Onsager's bound for 17 line charges in a round harmonic trap

17 classical line charges (or point vortices) move in a plane: 2 of kind A (charge q = 2, stiffness s = 1) and 15 of kind B (charge q = 3, stiffness s = 8). A pair at distance r has the energy −qq′ ln r, and the trap gives each particle qsρ²/2, where ρ is its distance from the centre. Enclose the lowest energy E₀.

Bounds are rounded outwards (lower ones down, upper ones up). Percentage gaps come from the printed bounds.

Onsager's idea is to smear each charge over a disc of radius a. By Newton's theorem that can only lower the repulsions, and it adds the self-energy q²(1/8 − ½ ln a). The result is a charged fluid, whose energy is convex in its density, so it can't lie below the fluid's equilibrium.

The fluid. A layer that encloses the charge y balances at ρ² = y/s, and adds (y/2)(1 − ln(y/s)) per unit charge, whose integral is y²(3/8 − ¼ ln(y/s)). Stiffer kinds lie inside, with empty gaps between them.
kind | y | ρ | energy
B | 0 to 45 | 0 to 2.372 | −115.031
A | 45 to 49 | 6.708 to 7 | −267.942
The total is −382.973.

Smearing also raises a particle's trap energy by (1/4)qsa². The two costs are least at a² = q/s, when the disc has the fluid's density, and then total q²(3/8 − ½ ln a). The table uses the unrounded a.
kind | a | cost each | cost in all
A | 1.4142 | 0.80685 | 1.614
B | 0.6124 | 5.58187 | 83.728
Subtracting 85.342 gives E₀ ≥ −468.32.

The best of 300 numerical descents gives −468.32 ≤ E₀ ≤ −460.69. Its particles lie at these ρ:
kind | fluid | crystal | 2a | median distance to the nearest particle of any kind
A | 6.71–7.00 | 2 at 6.78 | 2.83 | 5.05
B | 0.00–2.37 | 4 at 0.76, 11 at 1.75–1.89 | 1.22 | 1.02

Overlapping discs account for 2.7% of the gap (uncertified, from unrounded values): 23 BB pairs within 1.22, the closest at 1.00. The rest is the smeared crystal's energy above the fluid's. Relative to Σq² = 143, the gap is 5.3%. Other shapes, each at its best size, do no better:
smearing | lower bound | gap
hollow rings | −475.3 | 10%
Gaussian clouds | −471.1 | 7.3%
discs of one radius, 0.627 | −470.00 | 6.5%